One electron in NH₃⁹⁺, with neighbouring nuclei 0.8 bohr apart

Nuclei of charges 7, 1, 1 and 1 are fixed with the last three 0.8 bohr from the first, along perpendicular axes. In atomic units and in the continuum, an electron has h = −∇²/2 − Σ Zₖ/rₖ. Bound its lowest level E.

Final and intermediate bounds are rounded outwards (lower ones down, upper ones up), with their coefficients rounded in the safe direction and distances between nuclei down. Gaps come from the printed bounds.

1. The united atom. With kinetic shares 7/10, 1/10, 1/10, 1/10, h is an average of atoms of charge 10, so E ≥ −10²/2 = −50.

2. One function on each nucleus. With K = (κ² − ∇²)/2, each 1/rₖ is K/κ on e^(−κrₖ) and at most K/(2κ) on its K-orthogonal complement (Coulomb Sturmians). In K's inner product their normalized overlap is S = (1 + κd)e^(−κd) at distance d. So h's nth level is at least −κ²/2 if Σ Zₖ + λₙ ≤ 2κ, where λₙ is the nth largest eigenvalue of SₖₗZₗ.
At κ = 8.52, S is at most 0.0086 (d = 0.8) and 0.0007 (d = 0.8√2), and λ₁ is at most the largest row sum with the weights 1, 0.01, 0.01, 0.01:
nucleus 1: 7 + 0.03·0.0086 ≤ 7.001
nuclei 2, 3 and 4: 1 + (7·0.0086 + 0.02·0.0007)/0.01 ≤ 7.022
As 10 + 7.022 ≤ 2·8.52, E ≥ −8.52²/2 ≥ −36.30.

3. A ball around each nucleus. For any vector field F, −∇² ≥ div F − F². Take F outward, of size Z(1 − x²) with x = r/a, in disjoint balls of radius a, and zero outside. In a ball that leaves the potential −W, with W ≤ Z²(1 − x²)²/2 + 2Zx/a + Σ Zₖ/(dₖ − ax), summed over the other nuclei at distances dₖ. That sum is convex, so it lies below its chord. The resulting quartic is convex for x ≥ 0.6, and below that x² − x⁴/2 ≥ 0.82x². Outside the balls the attraction is harmonic, so it peaks on a surface, where it's below W. Hence E ≥ −max W.
Nucleus 1, a = 0.56: the chord runs from 3/0.8 = 3.75 to 3/0.24 = 12.5, so
W ≤ 28.25 + 33.75x − 49x² + 49x⁴/2 ≤ max(28.25 + 33.75²/(4·40.18), 37.5) = 37.5.
Nuclei 2, 3 and 4, a = 0.24: the chord runs from 7/0.8 + 2/1.131 ≤ 10.52 to 7/0.56 + 2/0.891 ≤ 14.75, so
W ≤ 11.02 + 12.57x − x² + x⁴/2 ≤ max(11.02 + 0.6·12.57 − 0.36·0.82, 23.09) = 23.09.
So E ≥ −37.5.

4. A trial state. Put e^(−s) at nucleus 1, with s = 7r. Its kinetic energy is (1/2)·7², and its potential is 7·v(s), with v = 1/s − (1/s + 1)e^(−2s).
Charge 7 at the centre: v = 1.
Charge 3 at distance 0.8: s = 5.6 and v ≥ 0.17855.
So E ≤ (1/2)·7² − 7·(7 + 3·0.17855) ≤ −28.24.

Result: −36.30 ≤ E ≤ −28.24. Relative to the trial state's total binding, 28.24, the gaps are 77.1% (united atom), 28.5% (Sturmians) and 32.8% (balls). The nuclei repel by 21/0.8 + 3/(0.8√2) ≥ 28.90, so the total is at least −7.4, above the −49/2 of separated nuclei.

Second case. Nuclei of charges 7, 1, 1 and 1 are fixed with the last three 1.2 bohr from the first, along perpendicular axes.

1. The united atom. As in the last case.

2. A ball around each nucleus.
Nucleus 1, a = 0.84: the chord runs from 3/1.2 = 2.5 to 3/0.36 ≤ 8.334, so
W ≤ 27 + 22.51x − 49x² + 49x⁴/2 ≤ max(27 + 22.51²/(4·40.18), 25.01) ≤ 30.16.
Nuclei 2, 3 and 4, a = 0.36: the chord runs from 7/1.2 + 2/1.697 ≤ 7.012 to 7/0.84 + 2/1.337 ≤ 9.830, so
W ≤ 7.512 + 8.374x − x² + x⁴/2 ≤ max(7.512 + 0.6·8.374 − 0.36·0.82, 15.386) ≤ 15.39.
So E ≥ −30.16.

3. A trial state. Put e^(−s) at nucleus 1, with s = 7r. Its kinetic energy is (1/2)·7², and its potential is 7·v(s), with v = 1/s − (1/s + 1)e^(−2s).
Charge 7 at the centre: v = 1.
Charge 3 at distance 1.2: s = 8.4 and v ≥ 0.11904.
So E ≤ (1/2)·7² − 7·(7 + 3·0.11904) ≤ −26.99.

Result: −30.16 ≤ E ≤ −26.99. Relative to the trial state's total binding, 26.99, the gaps are 85.3% (united atom) and 11.7% (balls). The nuclei repel by 21/1.2 + 3/(1.2√2) ≥ 19.26, so the total is at least −10.9, above the −49/2 of separated nuclei.

Third case. Nuclei of charges 7, 1, 1 and 1 are fixed with the last three 1.65 bohr from the first, along perpendicular axes.

1. The united atom. As in the last case.

2. A ball around each nucleus.
Nucleus 1, a = 1.155: the chord runs from 3/1.65 ≤ 1.819 to 3/0.495 ≤ 6.061, so
W ≤ 26.319 + 16.37x − 49x² + 49x⁴/2 ≤ max(26.319 + 16.37²/(4·40.18), 18.189) ≤ 27.99.
Nuclei 2, 3 and 4, a = 0.495: the chord runs from 7/1.65 + 2/2.333 ≤ 5.100 to 7/1.155 + 2/1.838 ≤ 7.149, so
W ≤ 5.6 + 6.090x − x² + x⁴/2 ≤ max(5.6 + 0.6·6.090 − 0.36·0.82, 11.19) = 11.19.
So E ≥ −27.99.

3. A trial state. Put e^(−s) at nucleus 1, with s = 7r. Its kinetic energy is (1/2)·7², and its potential is 7·v(s), with v = 1/s − (1/s + 1)e^(−2s).
Charge 7 at the centre: v = 1.
Charge 3 at distance 1.65: s = 11.55 and v ≥ 0.086580.
So E ≤ (1/2)·7² − 7·(7 + 3·0.086580) ≤ −26.31.

Result: −27.99 ≤ E ≤ −26.31. Relative to the trial state's total binding, 26.31, the gaps are 90.0% (united atom) and 6.4% (balls). The nuclei repel by 21/1.65 + 3/(1.65√2) ≥ 14.01, so the total is at least −13.98, above the −49/2 of separated nuclei.